Moment bounds for a ligand-bridged chain of three spin-1 ions

The cluster has eight orbitals and 10 electrons, with model parameters in eV:
- ions A, B and C: orbitals d₁ and d₂ at ε = −4.8; U = 4, J = 0.6
- ligands L and M: orbital p at ε = −4; U = 4
Each atom has Σ εᵢnᵢ + U Σ nᵢ↑nᵢ↓, plus Kanamori's (U − 5J/2)nᵢnⱼ − 2J Sᵢ·Sⱼ + J(c†ᵢ↑c†ᵢ↓cⱼ↓cⱼ↑ + h.c.) for each pair of its orbitals. The hopping −t Σσ (c†ᵢσ cⱼσ + h.c.) has t = 1.5 for A(d₁)–L(p), B(d₁)–L(p), B(d₁)–M(p) and C(d₁)–M(p).

E(S) is this finite model's lowest energy with total spin S, measured from −30.2 eV, the rounded minimum without hopping. Do high-degree operators on single atoms or bilinears between atoms give the better lower bound?

Bounds are rounded outwards (lower ones down, upper ones up). Gaps and percentages come from the printed numbers, and those marked ≤ are rounded up.

Writing n(s) for n electrons with spin s, the interacting atoms have these lowest energies at and near their fillings:
- A, B and C: 1(1/2) at −4.8; 2(0) at −6.2; 2(1) at −7.4; 3(1/2) at −5.4
- L and M: 0(0) at 0; 1(1/2) at −4; 2(0) at −4

Without hopping, a lowest state has 2(1) on A, 2(0) on L, 2(1) on B, 2(0) on M and 2(1) on C, at −7.4 − 4 − 7.4 − 4 − 7.4. With it, numerical eigenvectors give E(0) ≤ −3.1871, E(1) ≤ −3.2809, E(2) ≤ −3.1715 and E(3) ≤ −2.5866. For certified lower bounds we minimize ⟨H⟩ over symmetric moments that make ⟨X†Y⟩ positive semidefinite for X and Y in one list for the whole cluster, in a state annihilated by Σnᵢ − 10, by the total Sᶻ − S and S⁺, and by operators that lead to an impossible sector. The list always has 1, c, c† and the bilinears within each atom.

One route adds the bilinears between atoms, which gives the D, Q and G conditions. The other makes each interacting atom's density matrix positive, and adds the spin-½ parts of its cubic operators c†cc and quintic ones c†c†ccc, with adjoints, in which just one orbital, a hopping one, appears an odd number of times. For example, with A's orbitals numbered in order, the commutator of c₁↑ with that atom's energy is −4.8c₁↑ + 4n₁↓c₁↑ + 2.2n₂↑c₁↑ + 2.8n₂↓c₁↑ − 0.6S⁻₂c₁↓ + 0.6c†₁↓c₂↓c₂↑. Spin dressing adds Sᶻc↑ + S⁻c↓, with an ion's spin and another atom's hopping electron.

constraints | moments for each S | seconds | E(0) ≥ | E(1) ≥ | E(2) ≥ | gap/|E(1)|
atomic density matrices | 70, 130, 130 | 0.3 | −5.174 | −5.099 | −4.347 | 55%
those + cubic | 137, 264, 264 | 0.8 | −3.743 | −3.715 | −3.505 | 13%
those + cubic + quintic | 247, 484, 484 | 1.4 | −3.681 | −3.657 | −3.452 | 11%
DQG | 188, 438, 438 | 1.5 | −3.393 | −3.3794 | −3.1741 | 3.0%
DQG + atomic density matrices | 194, 448, 448 | 2.6 | −3.379 | −3.3762 | −3.1737 | 2.9%
both routes | 343, 746, 746 | 3.9 | −3.341 | −3.3400 | −3.1719 | 1.8%
both + spin dressing | 484, 1046, 1046 | 6.4 | −3.291 | −3.3222 | −3.1719 | 1.3%

For the triplet, which hopping takes down to −3.28 eV, the atomic route leaves 3.8 times the gap that DQG does. The trial states put the singlet 93.8 meV above the triplet, but the best bracket on E(0) is 103.9 meV wide, so the table doesn't prove that order. These are some uncertified optimal moments for S = 1, each rounded on its own, where a hop is Σσ (c†c + h.c.).

mean of | first row | with cubic | DQG | last row | trial state, symmetrized
electrons in A(d₁) | 1.000 | 1.181 | 1.242 | 1.251 | 1.269
electrons in A(d₂) | 1.416 | 1.044 | 1.053 | 1.019 | 1.000
electrons in L(p) | 1.372 | 1.546 | 1.567 | 1.592 | 1.608
electrons in B(d₁) | 1.000 | 1.060 | 1.201 | 1.210 | 1.245
electrons in B(d₂) | 1.423 | 1.400 | 1.078 | 1.067 | 1.000
spin squared on A | 1.474 | 1.648 | 1.560 | 1.608 | 1.624
spin squared on B | 1.465 | 1.161 | 1.450 | 1.466 | 1.547
hop A(d₁)–L(p) | 1.413 | 1.026 | 0.940 | 0.943 | 0.928
hop L(p)–B(d₁) | 1.127 | 0.951 | 0.908 | 0.881 | 0.851
spin product of A and B | −0.258 | −0.299 | −0.766 | −0.882 | −1.007

Scaling every hopping changes the comparison as follows.

S | factor | E(S) ≤ | with cubic | gap | DQG | gap
0 | 0.25 | −0.2679 | −0.2827 | 5.5% | −0.2718 | 1.5%
0 | 0.5 | −0.9703 | −1.103 | 14% | −1.0069 | 3.8%
0 | 2 | −9.9246 | −10.490 | 5.7% | −10.185 | 2.6%
0 | 4 | −25.4512 | −26.046 | 2.3% | −25.611 | 0.63%
1 | 0.25 | −0.2698 | −0.2818 | 4.4% | −0.2718 | 0.74%
1 | 0.5 | −0.9893 | −1.095 | 11% | −1.0071 | 1.8%
1 | 2 | −9.8867 | −10.441 | 5.6% | −10.054 | 1.7%
1 | 4 | −25.4383 | −25.861 | 1.7% | −25.5126 | 0.29%
2 | 0.25 | −0.26610 | −0.2785 | 4.7% | −0.26611 | ≤0.01%
2 | 0.5 | −0.95395 | −1.064 | 12% | −0.95415 | 0.021%
2 | 2 | −9.16750 | −9.448 | 3.1% | −9.16841 | ≤0.01%
2 | 4 | −22.19861 | −22.361 | 0.73% | −22.19872 | ≤0.01%